Ground state of a quantum graph with two independent loops and seven Dirichlet ends

The wires are AB, AC, BD, CG, DE, DF, EI, FG, GH, HI, AO, BO, CO, EO, FO, HO, IO of length 1. On each, the Hamiltonian is −d²/dx². At an end marked O, ψ = 0. At the vertices A to I, ψ is continuous and its outgoing slopes add up to zero. Bound the lowest level λ₁.

Bounds are rounded outwards (lower ones down, upper ones up), and the tabulated energies are rounded up. Gaps come from the printed bounds.

The total length is 17, and every point has two routes to O that share no wire, so rearrangement onto an interval gives λ₁ ≥ π²/289 ≥ 0.0341.

The torsion function w solves −w″ = 1. Its vertex values, named after the vertices, obey Σ(own − neighbour's)/ℓ = Σℓ/2, summed over a vertex's wires, of lengths ℓ:

6A − 2B − 2C = 3
−2A + 6B − 2D = 3
−2A + 6C − 2G = 3
−2B + 6D − 2E − 2F = 3
−2D + 6E − 2I = 3
−2D + 6F − 2G = 3
−2C − 2F + 6G − 2H = 3
−2G + 6H − 2I = 3
−2E − 2H + 6I = 3

So (A, B, C, D, E, F, G, H, I) = (111, 120, 120, 156, 120, 135, 156, 120, 111)/62.

wire | ℓ | w, with x from the first end | maximum | ∫w | ∫w²
AB | 1 | 111/62 + 20x/31 − x²/2 | 1.998 at x = 20/31 | 1.9462 | 3.791
AC | 1 | 111/62 + 20x/31 − x²/2 | 1.998 at x = 20/31 | 1.9462 | 3.791
BD | 1 | 60/31 + 67x/62 − x²/2 | 78/31 at D | 2.3091 | 5.362
CG | 1 | 60/31 + 67x/62 − x²/2 | 78/31 at G | 2.3091 | 5.362
DE | 1 | 78/31 − 5x/62 − x²/2 | 78/31 at D | 2.3091 | 5.362
DF | 1 | 78/31 + 5x/31 − x²/2 | 2.5291 at x = 5/31 | 2.4301 | 5.916
EI | 1 | 60/31 + 11x/31 − x²/2 | 1.998 at x = 11/31 | 1.9462 | 3.791
FG | 1 | 135/62 + 26x/31 − x²/2 | 2.5291 at x = 26/31 | 2.4301 | 5.916
GH | 1 | 78/31 − 5x/62 − x²/2 | 78/31 at G | 2.3091 | 5.362
HI | 1 | 60/31 + 11x/31 − x²/2 | 1.998 at x = 11/31 | 1.9462 | 3.791
AO | 1 | 111/62 − 40x/31 − x²/2 | 1.790 at A | 0.9785 | 1.226
BO | 1 | 60/31 − 89x/62 − x²/2 | 60/31 at B | 1.0511 | 1.418
CO | 1 | 60/31 − 89x/62 − x²/2 | 60/31 at C | 1.0511 | 1.418
EO | 1 | 60/31 − 89x/62 − x²/2 | 60/31 at E | 1.0511 | 1.418
FO | 1 | 135/62 − 52x/31 − x²/2 | 2.177 at F | 1.1720 | 1.770
HO | 1 | 60/31 − 89x/62 − x²/2 | 60/31 at H | 1.0511 | 1.418
IO | 1 | 111/62 − 40x/31 − x²/2 | 1.790 at I | 0.9785 | 1.226

For a positive function, the least value of −w″/w is a lower bound (Barta), so λ₁ ≥ 1/max w ≥ 0.3953. As a trial state, w gives λ₁ ≤ ∫w/∫w² ≈ 29.215/58.338, at most 0.5008.

Grounding one more vertex (ψ = 0 there) gives a lowest level of at most λ₂. The new torsion function peaks at 2.178 for A, 2.213 for B, 2.213 for C, 1.961 for D, 2.213 for E, 13/8 for F, 1.961 for G, 2.213 for H and 2.178 for I. With F grounded it has A = 3/2, B = 3/2, C = 3/2, D = 3/2, E = 3/2, G = 3/2, H = 3/2, I = 3/2 and peaks on AB, on AC, on BD, on CG, on DE, on EI, on GH and on HI, so Barta gives λ₂ ≥ 0.615.

With more digits, the energy of w is 29.21505/58.33847 ≈ 0.500785, and its variance is 17/58.33847 − 0.500785² ≈ 0.04062. Temple's bound is 0.500785 − 0.04062/(0.615 − 0.500785), so λ₁ ≥ 0.1451, no better than Barta's 0.3953. Each further step solves −v″ = w and replaces w by v. The table gives its energy and variance, and Temple's bound both with λ₂ ≥ 0.615 and with λ₂ ≥ 1.16, which an exact count of levels proves.

step | upper | variance | lower, with 0.615 | with 1.16 | smaller gap/upper | time so far
1 | 0.5008 | 0.04062 | 0.1451 | 0.4391 | 12% | <1 ms
2 | 0.494871 | 0.000433 | 0.49126 | 0.49421 | 0.13% | 2 ms
3 | 0.494580 | 3.23×10⁻⁵ | 0.494311 | 0.494531 | 0.0099% | 4 ms
4 | 0.49455424 | 2.92×10⁻⁶ | 0.4945299 | 0.4945498 | 0.00090% | 6 ms